A sum of squares for the ionic Hubbard model on the complete bipartite graph of 2 + 4 sites

The operator cᵢσ removes an electron of spin σ, with nᵢσ = c†ᵢσcᵢσ and nᵢ = nᵢ↑ + nᵢ↓. Summing over both spins, over all sites and over the bonds 1–3, 1–4, 1–5, 1–6, 2–3, 2–4, 2–5, 2–6, H = −Σ t(c†ᵢσcⱼσ + h.c.) + Σ U nᵢ↑nᵢ↓ + Σ ε nᵢ. There are N particles. Enclose the lowest eigenvalue E₀ for
  (a) t = 1; U = −4; ε = −1 on sites 1, 2 and 0 elsewhere; N = 2
  (b) t = 3; U = 2; ε = −1 on sites 1, 2 and 0 elsewhere; N = 5

Bounds are rounded outwards (lower ones down, upper ones up). Unless stated otherwise, percentages come from the rounded numbers as printed.

(a) The aim is to write the energy as a constant plus squares A†A, whose means cannot be negative. H is unchanged by complex conjugation, ↑ ↔ ↓ and the site permutations (3 4 5 6), (1 2) and (3 4). Average the ground state over the group that these generate, and write ≃ between operators that then have equal means. Then H ≃ −4n₁↑ − 32c†₁↑c₃↑ − 8n₁↑n₁↓ − 16n₃↑n₃↓. Take
  A₁ = 15n₂↓ − 8c†₂↑c₅↑ − 18c†₂↓c₅↓ + 3c†₅↓c₂↓ − 5n₂↑n₂↓
    A₁†A₁ = 234n₂↓ + 64n₅↑ + 324n₅↓ − 125n₂↑n₂↓ − 64n₂↑n₅↑ − 333n₂↓n₅↓ − (270c†₂↓c₅↓ − 90n₂↑c†₂↓c₅↓ + 80n₂↓c†₂↑c₅↑ + 24c†₂↑c†₂↓c₅↓c₅↑ + 144c†₂↑c†₅↓c₅↑c₂↓ + h.c.) ≃ 234n₁↑ + 388n₃↑ − 540c†₁↑c₃↑ − 125n₁↑n₁↓ − 397n₁↑n₃↑ + 20n₁↑c†₁↓c₃↓ − 48c†₁↑c†₁↓c₃↓c₃↑ − 288c†₁↑c†₃↓c₃↑c₁↓
  A₂ = n₁↑ + 2n₃↓ − c†₃↓c₁↓ − n₁↑n₁↓
    A₂†A₂ = n₁↑ + n₁↓ + 4n₃↓ − n₁↑n₁↓ + 4n₁↑n₃↓ − n₁↓n₃↓ − 4n₁↑n₁↓n₃↓ − (2c†₁↓c₃↓ + n₁↑c†₁↓c₃↓ + h.c.) ≃ 2n₁↑ + 4n₃↑ − 4c†₁↑c₃↑ − n₁↑n₁↓ − n₁↑n₃↑ + 4n₁↑n₃↓ − 2n₁↑c†₁↓c₃↓ − 4n₁↑n₁↓n₃↑
  A₃ = 3c†₁↑c₁↓ + 2c†₂↑c₄↓ − 2c†₄↑c₂↓ + 8c†₄↑c₄↓ (a G condition, as squares of one-body operators are called)
    A₃†A₃ = 9n₁↓ + 4n₂↓ + 68n₄↓ − 9n₁↑n₁↓ − 4n₂↑n₄↓ − 4n₂↓n₄↑ − 64n₄↑n₄↓ − (16c†₂↓c₄↓ − 16n₄↑c†₂↓c₄↓ + 16n₄↓c†₂↑c₄↑ + 6c†₁↑c†₂↓c₄↑c₁↓ − 6c†₁↑c†₄↓c₂↑c₁↓ − 24c†₁↑c†₄↓c₄↑c₁↓ − 4c†₂↑c†₂↓c₄↓c₄↑ + h.c.) ≃ 13n₁↑ + 68n₃↑ − 32c†₁↑c₃↑ − 9n₁↑n₁↓ − 8n₁↑n₃↓ − 64n₃↑n₃↓ + 8c†₁↑c†₁↓c₃↓c₃↑ + 48c†₁↑c†₃↓c₃↑c₁↓
  (Σn − 2) ≃ −2 + 4n₁↑ + 8n₃↑, whose mean is 0
Let W = A₁†A₁ + 10A₂†A₂ + 6A₃†A₃ − 107(Σn − 2), and compare it with the energy term by term:
operator | coefficient in W | in 24H
c†₁↑c₃↑ | −540 + 10·(−4) + 6·(−32) = −772 | −768
n₁↑n₁↓ | −125 + 10·(−1) + 6·(−9) = −189 | −192
n₃↑n₃↓ | 6·(−64) = −384 | −384
n₁↑ | 234 + 10·2 + 6·13 − 107·4 = −96 | −96
n₁↑c†₁↓c₃↓ | 20 + 10·(−2) = 0 | 0
n₃↑ | 388 + 10·4 + 6·68 − 107·8 = −20 | 0
n₁↑n₃↑ | −397 + 10·(−1) = −407 | 0
c†₁↑c†₃↓c₃↑c₁↓ | −288 + 6·48 = 0 | 0
c†₁↑c†₁↓c₃↓c₃↑ | −48 + 6·8 = 0 | 0
n₁↑n₃↓ | 10·4 + 6·(−8) = −8 | 0
n₁↑n₁↓n₃↑ | 10·(−4) = −40 | 0
1 | −107·(−2) = 214 | 0
So 24H ≃ W − 214 + 20n₃↑ + 4c†₁↑c₃↑ − 3n₁↑n₁↓ + 407n₁↑n₃↑ + 8n₁↑n₃↓ + 40n₁↑n₁↓n₃↑. As ⟨W⟩ ≥ 0 and products of n's have means in [0, 1] and the other terms in [−½, ½], E₀ ≥ (−214 − 2 − 3)/24 = −73/8 = −9.125.

For an upper bound, fill the orbital (1, 4, 1, 1, 1, 1) with both spins. Then γᵢⱼ = ⟨c†ᵢcⱼ⟩ for one spin is the sum of vᵢvⱼ/|v|² over the orbitals v, so γ₁₁ = γ₃₃ = γ₄₄ = γ₅₅ = γ₆₆ = γ₁₃ = γ₁₄ = γ₁₅ = γ₁₆ = 1/21, γ₂₂ = 16/21, γ₂₃ = γ₂₄ = γ₂₅ = γ₂₆ = 4/21. By Wick's theorem, ⟨nᵢnⱼ⟩ = γᵢᵢγⱼⱼ − γᵢⱼ², without the last term for opposite spins, so ⟨n₁↑n₁↓⟩ = ⟨n₃↑n₃↓⟩ = ⟨n₄↑n₄↓⟩ = ⟨n₅↑n₅↓⟩ = ⟨n₆↑n₆↓⟩ = 1/441, ⟨n₂↑n₂↓⟩ = 256/441. This gives −16·(1/21) − 16·(4/21) = −80/21 from the hopping, −20·(1/441) − 4·(256/441) = −116/49 from the interaction and −2·(1/21) − 2·(16/21) = −34/21 from the site terms. So ⟨H⟩ = −382/49 ≤ −7.7959.

Hence −9.125 ≤ E₀ ≤ −7.7959, a gap of 35% of the energy that the trial state gains by hopping (3.810). Numerically (uncertified) E₀ ≈ −8.2441, so the lower bound has 66% of the slack. Of the unrounded lower bound's slack in the ground state, in shares rounded to add up, the squares in turn hold 36%, 6%, 28%, and the leftover terms 30%.

(b) Average as before. Then H ≃ −4n₁↑ − 96c†₁↑c₃↑ + 4n₁↑n₁↓ + 8n₃↑n₃↓. Take
  A₁ = 8c₁↑ + 9c₂↑ − 5c₃↑ − 5c₄↑ − 6c₅↑ − 6c₆↑ + n₂↓c₂↑
    A₁†A₁ = 64n₁↑ + 81n₂↑ + 25n₃↑ + 25n₄↑ + 36n₅↑ + 36n₆↑ + 19n₂↑n₂↓ + (72c†₁↑c₂↑ − 40c†₁↑c₃↑ − 40c†₁↑c₄↑ − 48c†₁↑c₅↑ − 48c†₁↑c₆↑ − 45c†₂↑c₃↑ − 45c†₂↑c₄↑ − 54c†₂↑c₅↑ − 54c†₂↑c₆↑ + 25c†₃↑c₄↑ + 30c†₃↑c₅↑ + 30c†₃↑c₆↑ + 30c†₄↑c₅↑ + 30c†₄↑c₆↑ + 36c†₅↑c₆↑ + 8n₂↓c†₁↑c₂↑ − 5n₂↓c†₂↑c₃↑ − 5n₂↓c†₂↑c₄↑ − 6n₂↓c†₂↑c₅↑ − 6n₂↓c†₂↑c₆↑ + h.c.) ≃ 145n₁↑ + 122n₃↑ + 144c†₁↑c₂↑ − 748c†₁↑c₃↑ + 362c†₃↑c₄↑ + 19n₁↑n₁↓ + 16n₁↑c†₁↓c₂↓ − 44n₁↑c†₁↓c₃↓
  A₂ = 12c†₁↑ + 6c†₂↑ + 5c†₃↑ + 6c†₄↑ + 5c†₅↑ + 6c†₆↑ − 3n₁↓c†₁↑ + 2n₂↓c†₂↑
    A₂†A₂ = 302 − 144n₁↑ − 63n₁↓ − 36n₂↑ + 28n₂↓ − 25n₃↑ − 36n₄↑ − 25n₅↑ − 36n₆↑ + 63n₁↑n₁↓ − 28n₂↑n₂↓ − (72c†₁↑c₂↑ + 60c†₁↑c₃↑ + 72c†₁↑c₄↑ + 60c†₁↑c₅↑ + 72c†₁↑c₆↑ + 30c†₂↑c₃↑ + 36c†₂↑c₄↑ + 30c†₂↑c₅↑ + 36c†₂↑c₆↑ + 30c†₃↑c₄↑ + 25c†₃↑c₅↑ + 30c†₃↑c₆↑ + 30c†₄↑c₅↑ + 36c†₄↑c₆↑ + 30c†₅↑c₆↑ − 18n₁↓c†₁↑c₂↑ − 15n₁↓c†₁↑c₃↑ − 18n₁↓c†₁↑c₄↑ − 15n₁↓c†₁↑c₅↑ − 18n₁↓c†₁↑c₆↑ + 24n₂↓c†₁↑c₂↑ + 10n₂↓c†₂↑c₃↑ + 12n₂↓c†₂↑c₄↑ + 10n₂↓c†₂↑c₅↑ + 12n₂↓c†₂↑c₆↑ − 6n₁↓n₂↓c†₁↑c₂↑ + h.c.) ≃ 302 − 215n₁↑ − 122n₃↑ − 144c†₁↑c₂↑ − 792c†₁↑c₃↑ − 362c†₃↑c₄↑ + 35n₁↑n₁↓ − 12n₁↑c†₁↓c₂↓ + 44n₁↑c†₁↓c₃↓ + 12n₁↑n₂↑c†₁↓c₂↓
Let W = A₁†A₁ + A₂†A₂:
operator | in W | in 16H
c†₁↑c₃↑ | −748 − 792 = −1540 | −1536
n₁↑n₁↓ | 19 + 35 = 54 | 64
n₃↑n₃↓ | 0 | 128
n₁↑ | 145 − 215 = −70 | −64
c†₁↑c₂↑ | 144 − 144 = 0 | 0
n₁↑c†₁↓c₂↓ | 16 − 12 = 4 | 0
n₃↑ | 122 − 122 = 0 | 0
c†₃↑c₄↑ | 362 − 362 = 0 | 0
n₁↑c†₁↓c₃↓ | −44 + 44 = 0 | 0
n₁↑n₂↑c†₁↓c₂↓ | 12 | 0
1 | 302 | 0
So 16H ≃ W − 302 + 6n₁↑ + 4c†₁↑c₃↑ + 10n₁↑n₁↓ + 128n₃↑n₃↓ − 4n₁↑c†₁↓c₂↓ − 12n₁↑n₂↑c†₁↓c₂↓. Thus E₀ ≥ (−302 − 2 − 2 − 6)/16 = −39/2 = −19.5.

For an upper bound, take the product (unnormalized; a ket lists its sites' occupations 0, ↑, ↓ or 2, and its own creation operators stand in the order of those sites, ↑ before ↓):
  5|2↑0⟩ − 5|20↑⟩ − 3|↑20⟩ − 4|↑↑↓⟩ − 4|↑↓↑⟩ + 3|↑02⟩ + 7|↓↑↑⟩ − 4|02↑⟩ + 4|0↑2⟩ on sites 1, 3 and 6, with ⟨c†₁↑c₃↑⟩ = ⟨c†₁↓c₃↓⟩ = ⟨c†₁↑c₆↑⟩ = ⟨c†₁↓c₆↓⟩ = 63/181, ⟨n₁↑n₁↓⟩ = 50/181, ⟨n₃↑n₃↓⟩ = ⟨n₆↑n₆↓⟩ = 25/181, ⟨n₁↑⟩ = 100/181, ⟨n₁↓⟩ = 99/181
  7|200⟩ + 5|↑↓0⟩ + 5|↑0↓⟩ − 5|↓↑0⟩ − 5|↓0↑⟩ + 3|020⟩ + 3|0↑↓⟩ − 3|0↓↑⟩ + 3|002⟩ on sites 2, 4 and 5, with ⟨c†₂↑c₄↑⟩ = ⟨c†₂↓c₄↓⟩ = ⟨c†₂↑c₅↑⟩ = ⟨c†₂↓c₅↓⟩ = 13/37, ⟨n₂↑n₂↓⟩ = 49/185, ⟨n₄↑n₄↓⟩ = ⟨n₅↑n₅↓⟩ = 9/185, ⟨n₂↑⟩ = ⟨n₂↓⟩ = 99/185
The blocks are created one after another. Between two of them, hopping has mean 0, and densities are independent. This gives −24·(63/181) − 24·(13/37) = −112416/6697 from the hopping, 2·(50/181) + 2·(49/185) + 4·(25/181) + 4·(9/185) = 61254/33485 from the interaction and −100/181 − 99/181 − 2·(99/185) = −72653/33485 from the site terms. So ⟨H⟩ ≤ −17.1264.

Hence −19.5 ≤ E₀ ≤ −17.1264, a gap of 14% of the energy that the trial state gains by hopping (16.786). Numerically E₀ ≈ −17.7136, so the lower bound has 75% of the slack.